A wire network of six cells at flux 1/10 per square

· · 1 2 ·
· 1 1 1 1
3 3 4 · ·
3 5 4 · ·
· 6 · · ·

Equal digits mark the unit squares of one cell, and thin wires follow the cells' outlines. With f = 1/10 flux quanta per square, bound the lowest eigenvalue λ of (−i d/ds − a)², where a is the vector potential along a wire and junctions are Kirchhoff. In a superconductor, λ sets the Little–Parks shift of Tc.

Bounds are rounded outwards (lower ones down, upper ones up). Percentages come from the printed bounds.

From the picture's lower left corner, the junctions are at A(3, 5), B(4, 4), C(1, 3), D(2, 3), E(3, 3), F(2, 2), G(1, 1), H(2, 1). A ring of length P whose flux is δ from an integer costs at least (2πδ/P)². Share out each wire's kinetic energy among rings:

cells enclosed | wires | P | flux | level | share | share×level ≥
1 | AB′ AC BE CD DE | 12 | 1/2 | π²/144 | 1/4 | 0.0171
2 | AB AB′ | 4 | 1/10 | π²/400 | 7/12 | 0.0143
6 | GH GH′ | 4 | 1/10 | π²/400 | 1/4 | 0.0061
1, 2 | AB AC BE CD DE | 12 | 3/5 | π²/225 | 1/3 | 0.0146
1, 4 | AB′ AC BE CD DF EH FH | 16 | 7/10 | 9π²/6400 | 1/12 | 0.0011
3, 4 | CD CG DE EH FG FH | 12 | 1/2 | π²/144 | 1/12 | 0.0057
3, 5 | CD CG DF FH GH | 8 | 2/5 | π²/100 | 1/4 | 0.0246
5, 6 | FG FH GH′ | 6 | 1/5 | π²/225 | 1/12 | 0.0036
4, 5, 6 | DE DF EH FG GH′ | 10 | 2/5 | 4π²/625 | 1/3 | 0.0210
1, 3, 4, 5, 6 | AB′ AC BE CG EH GH′ | 20 | 6/5 | π²/2500 | 1/12 | 0.0003
1, 2, 3, 4, 5, 6 | AB AC BE CG EH GH′ | 20 | 13/10 | 9π²/10000 | 1/12 | 0.0007

No wire's shares may exceed 1 in all, and each wire collects share×level from every ring through it. The phase θ is for later.

wire | cells beside it | ℓ | θ = 2πf∫x dy | share used | cost per probability
AB | 2 | 2 | −4π/5 | 1 | 0.0143 + 0.0146 + 0.0007 = 0.0296
AB′ | 1, 2 | 2 | −3π/5 | 1 | 0.0171 + 0.0143 + 0.0011 + 0.0003 = 0.0328
AC | 1 | 4 | −3π/5 | 5/6 | 0.0171 + 0.0146 + 0.0011 + 0.0003 + 0.0007 = 0.0338
BE | 1 | 4 | −π | 5/6 | 0.0171 + 0.0146 + 0.0011 + 0.0003 + 0.0007 = 0.0338
CD | 1, 3 | 1 | 0 | 1 | 0.0171 + 0.0146 + 0.0011 + 0.0057 + 0.0246 = 0.0631
CG | 3 | 4 | 0 | 1/2 | 0.0057 + 0.0246 + 0.0003 + 0.0007 = 0.0313
DE | 1, 4 | 1 | 0 | 1 | 0.0171 + 0.0146 + 0.0057 + 0.0210 = 0.0584
DF | 3, 4 | 1 | −2π/5 | 2/3 | 0.0011 + 0.0246 + 0.0210 = 0.0467
EH | 4 | 3 | −6π/5 | 2/3 | 0.0011 + 0.0057 + 0.0210 + 0.0003 + 0.0007 = 0.0288
FG | 3, 5 | 2 | −π/5 | 1/2 | 0.0057 + 0.0036 + 0.0210 = 0.0303
FH | 4, 5 | 1 | −2π/5 | 1/2 | 0.0011 + 0.0057 + 0.0246 + 0.0036 = 0.0350
GH | 5, 6 | 1 | 0 | 1/2 | 0.0061 + 0.0246 = 0.0307
GH′ | 6 | 3 | π/5 | 5/6 | 0.0061 + 0.0036 + 0.0210 + 0.0003 + 0.0007 = 0.0317

The cheapest wire bounds the whole, so λ ≥ 0.0288, set by EH. From above, London's trial state has constant modulus. If its phase winds (1, 0, 0, 0, 0, 0) times around the cells, its loop currents 2πj obey Kirchhoff's equations, with lengths as resistances and winding − flux as the source:

12j₁ − 2j₂ − j₃ − j₄ = 1 − 1/2
−2j₁ + 4j₂ = −1/10
−j₁ + 8j₃ − j₄ − 2j₅ = −3/10
−j₁ − j₃ + 6j₄ − j₅ = −1/5
−2j₃ − j₄ + 4j₅ − j₆ = −1/10
−j₅ + 4j₆ = −1/10

Thus j ≈ (0.03081, −0.00960, −0.05979, −0.05131, −0.07890, −0.04473), and Σj×(right side) ≈ 0.056927. Times 4π², over the total length 29, this gives λ ≤ 0.07750. The windings (0, 0, 0, 0, 0, 0) give the next-lowest value, 0.1223.

Solving on each wire gives an exact count. The levels below k² number Σ⌊kℓ/π⌋ plus the negative pivots of the Hermitian matrix with diagonal Σ cot kℓ and off-diagonals −Σexp(iθ)/sin kℓ.

Here every kℓ is below π, so only the pivots count.

k | pivots, A to H | count
0.2447 | 4.43, 0.730, 3.36, 6.94, 2.16, 6.70, 6.08, 0.015 | 0
0.2448 | 4.43, 0.728, 3.35, 6.93, 2.16, 6.69, 6.07, −0.0037 | 1

The count gives 0.059878 ≤ λ ≤ 0.059928. The rings reach 48% of that upper bound, and London's exceeds it by 29%.

The three methods at this and other fields:

flux f | rings' bound, best shares | λ | London's bound | windings
1/20 | 0.0158 | 0.0300 to 0.0301 | 0.0306 | (0, 0, 0, 0, 0, 0)
1/10 | 0.0310 | 0.059878 to 0.059928 | 0.0775 | (1, 0, 0, 0, 0, 0)
1/5 | 0.0228 | 0.0719 to 0.0720 | 0.109 | (1, 0, 1, 0, 0, 0)
3/10 | 0.0484 | 0.111 to 0.112 | 0.155 | (2, 0, 1, 1, 0, 0)
2/5 | 0.0338 | 0.116 to 0.117 | 0.230 | (2, 0, 1, 1, 0, 1)
1/2 | 0.0563 | 0.115 to 0.116 | 0.246 | (2, 1, 2, 1, 0, 1)